Bottom of the lowest band, from local energies, in a body-centred tetragonal lattice with space group I4̄2m

A particle in the infinite continuum has H = −∇² + V, where

V = −1.5 C₁ − 2 C₂
C₁ = cos x cos z + cos y cos z
C₂ = sin x sin y sin 2z

The coordinates are the phases bᵢ·r of the conventional cell's reciprocal basis, so ∇² = ∂x² + ∂y² + 0.75∂z², with energies in units of ħ²b₁²/2m. Reciprocal vectors G = (h, j, l) have integer entries with h + j + l even, and |G|² = h² + j² + 0.75l². Bound the least energy E₀, which is measured from V's mean.

Bounds and percentage ranges are rounded outwards (lower limits down, upper ones up). Percentages come from the printed numbers.

Term by term V ≥ −(1.5×2 + 2×1) = −5, and subdividing the cell proves V ≥ v = −3.01. To improve on E₀ ≥ −3.01, write H = (∇ + ∇S)†·(∇ + ∇S) + ε, with S real and periodic. Here ε = V + ∇²S − |∇S|² is the local energy of exp(−S). The first term is nonnegative and annihilates exp(−S), so min ε ≤ E₀ ≤ max ε (Barta).

Build S from C₁ and C₂. Each symmetrized wave C below has −∇²C = tC, so its coefficient in ∇Cᵢ·∇Cⱼ is that in CᵢCⱼ times (tᵢ + tⱼ − t)/2.

wave | t | size at most
C₁ | 1.75 | 2
C₂ | 5 | 1
C₃ = cos x cos y | 2 | 1
C₄ = cos 2z | 3 | 1
C₅ = cos 2x + cos 2y | 4 | 2
C₆ = cos x cos y cos 2z | 5 | 1
C₇ = sin 2x sin y sin z + sin x sin 2y sin z | 5.75 | 2
C₈ = cos 2x cos 2z + cos 2y cos 2z | 7 | 2
C₉ = cos 2x cos 2y | 8 | 1
C₁₀ = sin 2x sin y sin 3z + sin x sin 2y sin 3z | 11.75 | 2
C₁₁ = cos 4z | 12 | 1
C₁₂ = cos 2x cos 4z + cos 2y cos 4z | 16 | 2
C₁₃ = cos 2x cos 2y cos 4z | 20 | 1

C₁² = 1/2 + C₃ + (1/2) C₄ + (1/4) C₅ + C₆ + (1/4) C₈, so |∇C₁|² = 7/8 + (3/4) C₃ + (1/8) C₄ − (1/16) C₅ − (3/4) C₆ − (7/16) C₈
C₁C₂ = (1/4) C₇ + (1/4) C₁₀, so ∇C₁·∇C₂ = (1/8) C₇ − (5/8) C₁₀
C₂² = 1/8 − (1/8) C₅ + (1/8) C₉ − (1/8) C₁₁ + (1/8) C₁₂ − (1/8) C₁₃, so |∇C₂|² = 5/8 − (3/8) C₅ + (1/8) C₉ + (1/8) C₁₁ − (3/8) C₁₂ + (5/8) C₁₃

For S = s₁C₁ + s₂C₂, ε has mean −0.875 s₁² − 0.625 s₂², and its terms include C₁ times −1.5 − 1.75 s₁ and C₂ times −2 − 5 s₂.

The coefficients −6/7 and −0.4 would make ∇²S cancel V. Tuned for a term-by-term estimate, S = −0.33 C₁ − 0.4 C₂ gives
ε = −0.1952875 − 0.9225 C₁ − 0.081675 C₃ − 0.0136125 C₄ + 0.06680625 C₅ + 0.081675 C₆ − 0.033 C₇ + 0.04764375 C₈ − 0.02 C₉ + 0.165 C₁₀ − 0.02 C₁₁ + 0.06 C₁₂ − 0.1 C₁₃.
The waves add up to at most 2.9069 in size, so E₀ ≥ −3.103, which is no better than v.

Tuned for the true minimum, S = −0.55 C₁ − 0.28 C₂ gives
ε = −0.3136875 − 0.5375 C₁ − 0.6 C₂ − 0.226875 C₃ − 0.0378125 C₄ + 0.04830625 C₅ + 0.226875 C₆ − 0.0385 C₇ + 0.13234375 C₈ − 0.0098 C₉ + 0.1925 C₁₀ − 0.0098 C₁₁ + 0.0294 C₁₂ − 0.049 C₁₃.
Subdivision proves −1.226 ≤ ε ≤ 1.08 everywhere.

Since min ε is concave in S, it can be maximized numerically, and then proved by subdivision. The listed waves join S in order of their terms' sizes in the last ε above. The shortfall is measured from the upper end of −0.7498 ≤ E₀ ≤ −0.7497, which Ritz's method and a Schur complement give in 591 fully symmetric functions (the ground state is positive, so it has that symmetry).

waves in S | rounded coefficients of C₁, C₂ | E₀ ≥ | relative shortfall | time
C₁ and C₂ | −0.55, −0.27 | −1.226 | 64% | 67 ms
+ C₈, C₁₀ | −0.69, −0.36 | −1.010 | 35% | 0.7 s
+ C₃, C₅, C₆ | −0.70, −0.36 | −0.912 | 22% | 2.1 s
+ C₄, C₇, C₉, C₁₁, C₁₂, C₁₃ | −0.71, −0.35 | −0.865 | 15% | 0.6 s
+ 13 more from the previous row's ε | −0.75, −0.36 | −0.828 | 10% | 0.9 s

Second-order perturbation theory gives −1.5²×(1/2)/1.75 − 2²×(1/8)/5 ≈ −0.74286, which is provably too high, by 0.91% to 0.93% of |E₀|.

Scale V by λ, and compare the first row's bound and relative shortfall with those of the Schur complement on the 7 functions of least t, which lowers λV among the rest to a floor proved afresh for each λ. Barta's bounds use the unrounded coefficients.

λ | E₀ at most | floor of λV | rounded coefficients in S | Barta | Schur
0.25 | −0.046685 | −0.751 | −0.19, −0.090 | −0.1242 (166%) | −0.046700 (0.032%)
1 | −0.7497 | −3.01 | −0.55, −0.27 | −1.226 (64%) | −0.770 (2.7%)
4 | −6.93 | −12.1 | −1.3, −0.64 | −7.79 (12%) | −9.51 (37%)
16 | −37.4 | −48.1 | −2.7, −1.3 | −38.9 (4.0%) | −53.2 (42%)

Barta's bound is the higher only at λ = 4 and 16.